Finite-size gap criteria for a 5-state chain with a matrix-product ground state

On an infinite chain with the states |0⟩, |1⟩, |2⟩, |3⟩, |4⟩, Ω has amplitudes ⋯A(s₁)A(s₂)⋯, where
A(0) = [[0,1,0], [0,0,2], [3,0,0]]
A(1) = [[0,0,1], [−2,0,0], [0,0,0]]
A(2) = [[1,0,0], [0,−1,0], [0,0,−1]]
A(3) = [[1,0,0], [0,2,0], [0,0,1]]
A(4) = [[0,1,0], [0,0,1], [−1,0,0]]
In H = Σhᵢ, each h projects 2 adjacent sites on the kernel of their density matrix in Ω. Bound the bulk gap Δ.

All bounds are rounded outwards (lower ones down, upper ones up). The percentage width comes from the printed bounds, as does the percentage after “at least”, which is rounded down.

The entries of A(s₁)A(s₂) give the 2-site states that occur in Ω:
(1,1): −2|01⟩ + 3|10⟩ − |14⟩ + |22⟩ + |23⟩ + |32⟩ + |33⟩ − 2|41⟩
(1,2): −|02⟩ + 2|03⟩ + |20⟩ + |24⟩ + |30⟩ + |34⟩ − |42⟩ + 2|43⟩
(1,3): 2|00⟩ + |04⟩ − |12⟩ + |13⟩ + |21⟩ + |31⟩ + 2|40⟩ + |44⟩
(2,1): 6|00⟩ − 2|04⟩ − 2|12⟩ − 2|13⟩ + 2|21⟩ − 4|31⟩ + 3|40⟩ − |44⟩
(2,2): −2|10⟩ − 2|14⟩ + |22⟩ − 2|23⟩ − 2|32⟩ + 4|33⟩
(2,3): −2|02⟩ + 2|03⟩ − 2|11⟩ − 2|20⟩ − |24⟩ + 4|30⟩ + 2|34⟩ − |42⟩ + |43⟩
(3,1): 3|02⟩ + 3|03⟩ − 3|20⟩ + |24⟩ + 3|30⟩ − |34⟩ − |42⟩ − |43⟩
(3,2): 3|00⟩ + 3|04⟩ − |40⟩ − |44⟩
(3,3): 3|01⟩ + |22⟩ − |23⟩ − |32⟩ + |33⟩ − |41⟩
They span 9 of 25 dimensions. Products of length 2 span all 3×3 matrices and 3 sites have exactly 9 zero-energy states. So on any longer stretch those differ only by their end indices, and Ω is the infinite chain's only one. The range of h is the orthogonal complement, spanned by these vectors:
|12⟩ + |21⟩; |00⟩ − |04⟩ + |12⟩ − |21⟩ + |31⟩; |12⟩ − |13⟩ + |31⟩ + |40⟩ − |44⟩; |12⟩ + 2|13⟩ − |21⟩ − |31⟩ + |40⟩ − |44⟩; 2|04⟩ + 2|12⟩ − 3|13⟩ − 2|21⟩ − 2|31⟩ + |40⟩ + 5|44⟩
|23⟩ − |32⟩; |10⟩ − |23⟩ + |41⟩; |14⟩ − 2|22⟩ + |33⟩ − |41⟩; |01⟩ − 2|14⟩ + |23⟩ + |32⟩ + |41⟩; 4|14⟩ + 2|22⟩ + |23⟩ + 2|32⟩ + 3|33⟩ + 2|41⟩
|11⟩ − |24⟩ − |42⟩; |03⟩ + |20⟩ − |24⟩ − |43⟩; |02⟩ − |11⟩ + |20⟩ − |24⟩ − |42⟩; |02⟩ + |11⟩ + |20⟩ − |24⟩ + |30⟩ + |34⟩ + |42⟩; |03⟩ − |24⟩ − |34⟩ + 2|42⟩ + |43⟩; |03⟩ − 2|20⟩ − 2|30⟩ + |34⟩ + |42⟩ + |43⟩

H² is H plus anticommutators, and only those of overlapping terms can be negative. Projectors obey {h₁,h₂} ≥ −c(h₁ + h₂), where c² is the largest eigenvalue x < 1 of h₁h₂. Its distinct blocks with such an x above 0:
On the 41 states connected to |000⟩ h₁ and h₂ have ranks 26 and 26; x = 0.792
On the 42 states connected to |001⟩ h₁ and h₂ have ranks 27 and 27; x = 0.728
On the 42 states connected to |002⟩ h₁ and h₂ have ranks 27 and 27; x = 0.797
So c ≤ 0.893: H² ≥ (1 − 2c)H has coefficient −0.786 and fails.

Finite-size criteria. Let εₘ be the least nonzero level of m consecutive terms. Here ε₃ ≥ 0.0893, so for weights wⱼ the translates of (Σwⱼhⱼ)² sum to at least ε₃(Σwⱼ)²H/3, by Cauchy–Schwarz. That sum counts the products of terms n apart with weight qₙ = Σwⱼwⱼ₊ₙ. Compared with q₁H², it lacks only products of commuting terms, which are ≥ 0, and h² = h bounds its excess.
Knabe's flat weights: w = (1, 1, 1), q = (3, 2, 1), so 2H² + H ≥ (3²/3)·0.0893H, which is empty unless ε₃ > 1/3.
Gosset and Mozgunov's j(m + 1 − j): w = (3, 4, 3), q = (34, 24, 9), so 24H² + 10H ≥ (10²/3)·0.0893H, which is empty unless ε₃ > 3/10.

The transfer map E(X) = ΣA(s)XA(s)ᵀ is [[2,2,1], [4,5,5], [10,0,2]] on X₁₁,X₂₂,X₃₃ and [[1,3,−2], [0,3,5], [2,0,0]] on X₁₂,X₂₃,X₃₁ (likewise transposed). From (x − 9)(x² + 6)(x³ − 4x² + 7x − 42)² = 0 its top eigenvalue is λ = 9, with left eigenvector L = diag(2, 1, 1) and right R = diag(14, 39, 20). The next in modulus is 4.51, so the correlation length is 1.45.

One site has density matrix [[284,0,0,0,76], [0,96,0,0,0], [0,0,87,−70,0], [0,0,−70,204,0], [76,0,0,0,112]]/783. A single mode Σₓe^(ikx)(Oₓ − ⟨O⟩)Ω is orthogonal to Ω, so Δ is at most its energy f/S, where f and S are the Fourier sums over all x of ⟨O₀†HOₓ⟩ and of the connected Cₓ = ⟨O₀†Oₓ⟩. Cₓ and S come from unrounded values. The 9 best distinct bounds from the |s⟩⟨t|, with k the best multiple of π/2 or π/3 for each O:
O | ⟨O⟩ | C₀, C₁, C₂ | f | k | S | Δ ≤
|0⟩⟨0| | 284/783 | 0.231, 0.0125, −0.00201 | 0.21959 − 0.010829 cos k | 0 | 0.25063 | 0.833
|0⟩⟨1| | 0 | 32/261, −56/2349, −0.0130 | 0.0758 − 0.0207 cos k | π/2 | 0.150 | 0.506
|0⟩⟨2| | 0 | 1/9, −124/7047, −16/2349 | 0.0716 − 0.0283 cos k | π/2 | 0.127 | 0.564
|0⟩⟨3| | 0 | 68/261, 442/7047, 224/7047 | 0.1658 − 0.02734 cos k | 0 | 0.5148 | 0.269
|0⟩⟨4| | 76/783 | 0.134, −0.0266, −0.000655 | 0.11130 − 0.022395 cos k | π | 0.18191 | 0.735
|1⟩⟨4| | 0 | 112/783, 56/7047, 88/63423 | 0.1645 + 0.001185 cos k | 0 | 0.1661 | 0.998
|3⟩⟨0| | 0 | 284/783, 442/7047, 224/7047 | 0.387 − 0.0152 cos k | 0 | 0.617 | 0.603
|3⟩⟨3| | 68/261 | 0.193, 208/7569, 0.00534 | 0.2326 − 0.02160 cos k | 0 | 0.2538 | 0.832
|3⟩⟨4| | 0 | 112/783, 70/2349, 52/21141 | 0.158 + 0.0304 cos k | 0 | 0.218 | 0.865
Optimizing a plane wave of one tensor B that replaces the A's on 1, 2, 3 sites (36, 180, 900 parameters, 6 s) gives Δ ≤ 0.0975, 0.0790, 0.0766 at k = 0.

The lower bounds from each length follow, but no length makes a finite-size criterion positive. A semidefinite program also finds a γ for which H² − γH splits into positive m-term pieces and positive distant products, so Δ ≥ γ.
m | largest matrix | εₘ ≥ | unknowns in the program | γ | seconds
2 | 42 | 0.1074 | 51 | fails (≈ −0.47) | 0.06
3 | 209 | 0.0893 | 2301 | 0.0245 | 6

So 0.0245 ≤ Δ ≤ 0.0766, a width of 68% of the upper bound. The level ε₃ exceeds Δ by at least 16%.